Temple and Schur bounds for Fe₅ as a sulfide-bridged cubane with a dangling site

All 5 sites are Fe²⁺ (s = 2). H = Σ J Sᵢ·Sⱼ over 7 bonds (model values, cm⁻¹):
J = 150 on 4–5
J = 50 on 1–2, 1–3, 2–3, 2–4, 3–4
J = 45 on 1–4
Bound E(S), the lowest energy of total spin S, and find the ground state's spin.

Bounds are rounded outwards (lower ones down, upper ones up), and the terms of Schur's sum are rounded up. Errors and differences come from the printed numbers.

With S(…) summing spins, H is H₀ = 50 S₁·S₃ + 50 S(1,3)·S₂ + 50 S(1,2,3,5)·S₄ plus V = −5 S₁·S₄ + 100 S₄·S₅. If S(1,3), S(1,2,3) and S(1,2,3,5) have spins a, b and c, H₀ has Kambe's levels ε = 25 b(b+1) − 25 c(c+1) + 25 S(S+1) − 600. Piece by piece,
  −5 S₁·S₄ ≥ −5×2×2 = −20
  100 S₄·S₅ ≥ −100×2×(2 + 1) = −600
So V ≥ −20 − 600 = −620.

By Weyl, a sector's nth level is at least its nth ε − 620; ρ is this bound for n = 2. Its first Kambe state has ⟨H⟩ = η ≥ E, where each bond of V adds J × projection factors × the dot product of the groups it joins. V's squared elements w to other states follow from 6j symbols, and only nonzero ones are listed. Temple gives E ≥ η − Σw/(ρ − η) if η < ρ. The Schur complement gives E ≥ L if L < ρ and Σ w/(ε − 620 − L) ≤ η − L.

S = 0, 16 multiplets: (a, b, c) = (2, 0, 2) at ε = −750, (1, 1, 2) at −700, (2, 1, 2) at −700, (3, 1, 2) at −700, …
  η = −750 + 0 + 100×(−6) = −1350, and ρ = −1320.
  To (1, 1, 2) at −700: w = 5²×21/5 = 105
  To (2, 1, 2) at −700: w = 5²×3 = 75
  To (3, 1, 2) at −700: w = 5²×24/5 = 120
  Temple: E ≥ −1350 − 300/30 ≥ −1360.00.
  Schur: L = −1357.92 works, as 105/37.92 + 75/37.92 + 120/37.92 ≤ 2.769 + 1.978 + 3.165 = 7.912 ≤ 7.92.

S = 1, 45 multiplets: (a, b, c) = (1, 1, 3) at ε = −800, (2, 1, 3) at −800, (3, 1, 3) at −800, (2, 0, 2) at −700, …
  η = −800 − 5×(−1/12)×(−8) + 100×(2/3)×(−8) = −4010/3, between −1336.667 and −1336.666. The lowest ε is degenerate, so Weyl's E ≥ −1420 stands.

S = 2, 65 multiplets: (a, b, c) = (0, 2, 4) at ε = −800, (1, 2, 4) at −800, (2, 2, 4) at −800, (3, 2, 4) at −800, …
  η = −800 + 0 + 100×(1/2)×(−10) = −1300. The lowest ε is degenerate, so Weyl's E ≥ −1420 stands.

S = 3, 70 multiplets: (a, b, c) = (1, 3, 5) at ε = −750, (2, 3, 5) at −750, (3, 3, 5) at −750, (4, 3, 5) at −750, …
  η = −750 − 5×(1/10)×(−12) + 100×(2/5)×(−12) = −1224. The lowest ε is degenerate, so Weyl's E ≥ −1370 stands.

Diagonalization certifies −1351.94746 ≤ E(0) ≤ −1351.94745. Errors from that upper end, relative to η − E ≈ −1350 + 1351.94745 = 1.94745, with Schur and Ritz keeping the lowest Kambe states exactly:
  Weyl: ≥ −1370 (927%)
  Temple: ≥ −1360.00 (413%)
  1 state: ≥ −1357.92 (307%), ≤ −1350 (100%)
  4 states: ≥ −1351.960 (0.64%), ≤ −1351.9424 (0.26%)
  9 states: ≥ −1351.94746 (<0.01%), ≤ −1351.94745 (<0.01%)
Second-order perturbation theory, −1350 − 105/50 − 75/50 − 120/50 ≈ −1356.00, is too low by 208% of η − E.

For other spins Weyl gives E(4) ≥ −1270 from (2, 4, 6), E(5) ≥ −1120 from (3, 5, 7), E(6) ≥ −920 from (4, 6, 8), and no less for the rest. That leaves S = 0, 1, 2 and 3 open. With every sector diagonalized, E(1) ≤ −1368.513 and any other spin has E ≥ −1351.94746, so 1 is lowest, by at least 16.56554 cm⁻¹.